Gap between bands −2 and −1 in the continuum model of graphene twisted by 1.25°, with a sublattice mass

Write wave vectors in the basis of two unit moiré reciprocal vectors, the second 60° anticlockwise of the first, so that G has integer entries and K = (1/3, 1/3). In one valley and in meV, layer 1 has 375 σ·p + 30 σz with p = k + G + K, and layer 2 has 375 σ·p − 15 σz with p = k + G − K. Tunnelling from 2 to 1 is T = Σ (40 + 100 σ·n) exp(iq·r), over q = (−1/3, −1/3), (2/3, −1/3), (−1/3, 2/3), where n is q's direction turned anticlockwise by 90°. Number the bands in order as …, −1, 1, …, continuing from the bare cones. Bound Δ = min E₋₁(k) − max E₋₂(k).

Bounds, including those on ‖W‖ and |k| below, are rounded outwards (lower ones down, upper ones up). Percentages and bounds on Δ come from the printed numbers.

T is 40 times one sum of three phases on its diagonal, and 100 times two others off it, and the three sums' squared sizes add up to 9. So W, which is all of H but the kinetic term, has ‖W‖ ≤ 3√(40² + 100²) + 30 ≤ 354.

H has no lowest level, so a truncated matrix A gives no bound by itself. In the window |E| < 200, and for |k| ≤ 0.578, an omitted wave keeps a margin d = 375(|G ± K| − 0.578) − 354 − 200. If every d is positive, the omitted block of H − E has an inverse between ±1/d, even while W is being switched on. So by the Schur complement, with N states kept, bands −2 and −1 lie between levels N/2 − 1 and N/2 of A − R and the same levels of A + R, where R = Σ W|p⟩⟨p|W/d over the omitted states. A bound counts only if it falls inside the window. Where a coarse search puts the edges:

states | least d | E₋₂ at (1/6, 0), in A | certified | E₋₁ at Γ, in A | certified
24 | 375(√(7/3) − 0.578) − 554 ≈ −198 | −110.97 | no bound | −38.39 | no bound
48 | 375(√(13/3) − 0.578) − 554 ≈ 10 | −110.38 | not both in the window | −38.19 | not both in the window
108 | 375(√(25/3) − 0.578) − 554 ≈ 312 | −110.361 | [−110.362, −110.361] | −38.204 | [−38.205, −38.203]

In A, E₋₂ is too low with 24 or 48 states, and E₋₁ is too low with 24 states and too high with 48 states. Threefold rotations leave 1/3 of the zone, a polygon with corners Γ = (0, 0), M′ = (1/2, −1/2), M = (0, 1/2), K′ = (2/3, −1/3) and K = (1/3, 1/3).

k | bare cones | E₋₂ | E₋₁
Γ | −217, −217 | [−114.1, −114.0] | [−38.3, −38.2]
M′ | −108, −108 | [−153.4, −153.3] | [−16.9, −16.8]
K | −217, 0 | [−171.2, −171.1] | [−0.7, −0.6]
K′ | −217, 0 | [−170.2, −170.1] | [−11.8, −11.7]

A is affine in k. On a triangle, the top Ritz value of A + R in the centre's states up to band −2 is convex, and so greatest at a corner. Six triangles give E₋₂ ≤ −79.2:

corners | top Ritz value there
Γ, M, (1/6, 1/6) | −79.2, −142.6, −126.1
Γ, (1/3, −1/6), K | −82.2, −100.8, −143.0
Γ, M′, (1/3, −1/6) | −79.2, −142.5, −125.5
(1/6, 1/6), M, K | −125.0, −144.9, −164.4
(1/3, −1/6), M′, K′ | −124.4, −144.7, −163.4
(1/3, −1/6), K′, K | −112.4, −154.6, −129.0

For E₋₁, add to A − R a large multiple of the projector on the centre's states up to band −2. By its rank, the least eigenvalue is still at most the level that bounds E₋₁. That is concave, and so least at a corner. Six triangles give E₋₁ ≥ −66.0:

corners | least eigenvalue there
Γ, M, (1/6, 1/6) | −66.0, −33.2, −24.2
Γ, (1/3, −1/6), K | −60.7, −46.5, −42.9
Γ, M′, (1/3, −1/6) | −65.8, −33.5, −25.9
(1/6, 1/6), M, K | −27.4, −25.4, −8.9
(1/3, −1/6), M′, K′ | −29.0, −25.8, −20.0
(1/3, −1/6), K′, K | −34.1, −32.0, −48.5

Conversely, E₋₂ ≥ −109.3654 at about (0.117, 0), found by the bisection below, and E₋₁ ≤ −38.2037 at Γ, so Δ ≤ 71.1617. The slack is the distance to that, as a share of its size. Now bisect the worst cell repeatedly, each half keeping its parent's bound if that is better.

triangles | max E₋₂ ≤ | min E₋₁ ≥ | Δ ≥ | slack | time
6 + 6 | −79.2 | −66.0 | 13.2 | 81% | 0.2 s
24 + 24 | −107.7 | −41.0 | 66.7 | 6.3% | 1.0 s
100 + 100 | −109.3580 | −38.2045 | 71.1535 | 0.012% | 4.6 s

So 71.1535 ≤ Δ ≤ 71.1617 meV. Discarding the cells whose bounds rule them out puts the maximum within 0.027 of (0.117, 0) and the minimum within 0.0091 of Γ, up to symmetry, so the gap is indirect.